The 1sσ level of FB¹³⁺ at R = 0.5 bohr

An electron in ℝ³ has H = −½Δ − 9/r_A − 5/r_B in atomic units, with A and B fixed 0.5 apart. In ξ = (r_A+r_B)/0.5 and η = (r_B−r_A)/0.5, 1sσ has axial angular momentum m = 0, no node in ξ and no node in η. We enclose the 1sσ eigenvalue E.

Bounds are rounded outwards (lower ones down, upper ones up). Gaps and percentages come from the printed numbers, unless stated otherwise.

At R = 0 the level is the 1s state of charge 14, at −98. At large R, 1sσ becomes A's n = 1 parabolic state with n₁ = 0, n₂ = 0, at −81/2. The multipole series −81/2 − 5/R estimates −50.50, without proof.

With E = −8p², 2r_Ar_B(H−E) splits into
X = −∂(ξ²−1)∂ + p²(ξ²−1) − 7ξ on ξ > 1 and Y = −∂(1−η²)∂ + p²(1−η²) − 2η on |η| < 1.
Let α be X's lowest eigenvalue, and β Y's lowest. Both grow with p, and they cancel at the p of 1sσ. So any p and λ with α ≥ λ ≥ −β prove E ≥ −8p², and the reverse inequalities prove the reverse.

For a lower bound take p = 2.53 and λ = −2.35, and put ν = 7/2p = 350/253 and x = 5.06(ξ−1). Expand in Laguerre functions, f = e^(−x/2) Σ cₖLₖ(x). X is the diagonal 10.12(k+1/2) − ν(ν−1) − 7, plus D†D with D = x d/dx + x/2 − 97/253. D†D is a sum of squares that link neighbouring k. Dropping the squares that reach k ≥ 2 can only lower X + 2.35. It leaves a diagonal tail ≥ 20.1 and this form, exact in the proof and rounded here:
−0.1204c₀² + 10.00c₁² + (0.3834c₀ + c₁)².
Gaussian elimination, here and below on the exact form, gives the pivots 0.0266 (c₀), 5.47 (c₁). Each negative one counts an eigenvalue under λ, and with no negative pivot, α ≥ −2.35.

On series Σ (2l+1)uₗPₗ(η) of Legendre polynomials, Y − 2.35 has the form Σ [(2l+1)(l²+l−4.35)uₗ² + 2(l+1)(uₗ−uₗ₊₁)² + 6.4009(l+1)(l+2)(uₗ−uₗ₊₂)²/(2l+3)]. Dropping the squares that reach l ≥ 6 leaves a tail ≥ 37.65 and this symmetric 6×6 band matrix:
l | diagonal | to l+1 | to l+2 | pivot
0 | 1.917 | −2 | −4.267 | 1.92
1 | 6.631 | −4 | −7.681 | 4.54
2 | 33.49 | −6 | −10.97 | 8.28
3 | 89.46 | −8 | −14.22 | 26.8
4 | 169.8 | −10 | – | 110
5 | 306.4 | – | – | 291
With no negative pivot, β ≥ 2.35 and E ≥ −8(2.53)² ≥ −51.21.

For an upper bound keep every square, but set the coefficients with k ≥ 2 or l ≥ 6 to zero, which can only raise α and β. At p = 2.51, λ = −2.37 and ν = 350/251, X + 2.37 gives
−0.1600c₀² + 9.880c₁² + (0.3944c₀ + c₁)² + (−0.6056c₁)²,
which is about −0.0044 at (c₀, c₁) = (1, 0), so α < −2.37. Y − 2.37 gives Σ [(2l+1)(l²+l−4.37)uₗ² + 2(l+1)(uₗ−uₗ₊₁)² + 6.3001(l+1)(l+2)(uₗ−uₗ₊₂)²/(2l+3)], which is about −49 at (u₀, u₁, u₂, u₃, u₄, u₅) = (50, 25, 10, 3, 1, 0). So β < 2.37 and E < −50.40.

Keeping N Laguerre and L Legendre terms, and tuning p, gives these bounds on E. The spreads are the distances between the two bounds on α, and on β, at the true p.
N | L | α spread | β spread | lower | upper | gap/(−E) | time
0 | 0 | – | – | −157 | none | – | 5 ms
2 | 2 | 0.0005 | 4 | −121 | −44 | 152% | 8 ms
2 | 4 | 0.0005 | 0.3 | −54.2 | −50.5 | 7.3% | 8 ms
2 | 6 | 0.0005 | 0.002 | −50.725 | −50.700 | 0.049% | 7 ms
3 | 8 | 7×10⁻⁶ | 3×10⁻⁶ | −50.702293 | −50.702195 | 0.00019% | 7 ms
4 | 10 | 2×10⁻⁷ | 2×10⁻⁹ | −50.7022099 | −50.7022076 | 4.5×10⁻⁶% | 7 ms
The first row, with no squares, solves 2p + 3.5/p − 12.25/p² = 9. With long cuts but one whole group of squares omitted, the bound is −113 without p²(1−η²) (123% too low), −57.8 without 2(1−η) (14% too low) and −51.9 without D†D (2.4% too low). The estimate −50.50 was 0.40% too high.

Uncertified, the eigenfunctions of X and Y for 1sσ have ⟨ξ⟩ = 1.213, ⟨ξ²⟩ = 1.516, ⟨η⟩ = 0.749 and ⟨η²⟩ = 0.633. So ⟨1/r_A⟩ = 4(1.213 + 0.749)/(1.516 − 0.633) = 8.89, ⟨1/r_B⟩ = 4(1.213 − 0.749)/(1.516 − 0.633) = 2.10. Their unrounded values give ⟨−½Δ⟩ = 39.8 and, by the virial theorem, dE/dR = 22.

Stretching FB¹³⁺ in 1sσ, cuts that reach a gap of 0.01% before rounding give:
R | p | N | L | E
0.25 | 1.4 | 3 | 5 | [−61.638, −61.631]
0.5 | 2.5 | 2 | 7 | [−50.707, −50.701]
0.8 | 3.9 | 2 | 8 | [−46.778, −46.773]
1.2 | 5.7 | 2 | 10 | [−44.672, −44.670]
2 | 9.3 | 2 | 12 | [−43.002, −43.000]
4 | 18 | 2 | 16 | [−41.753, −41.749]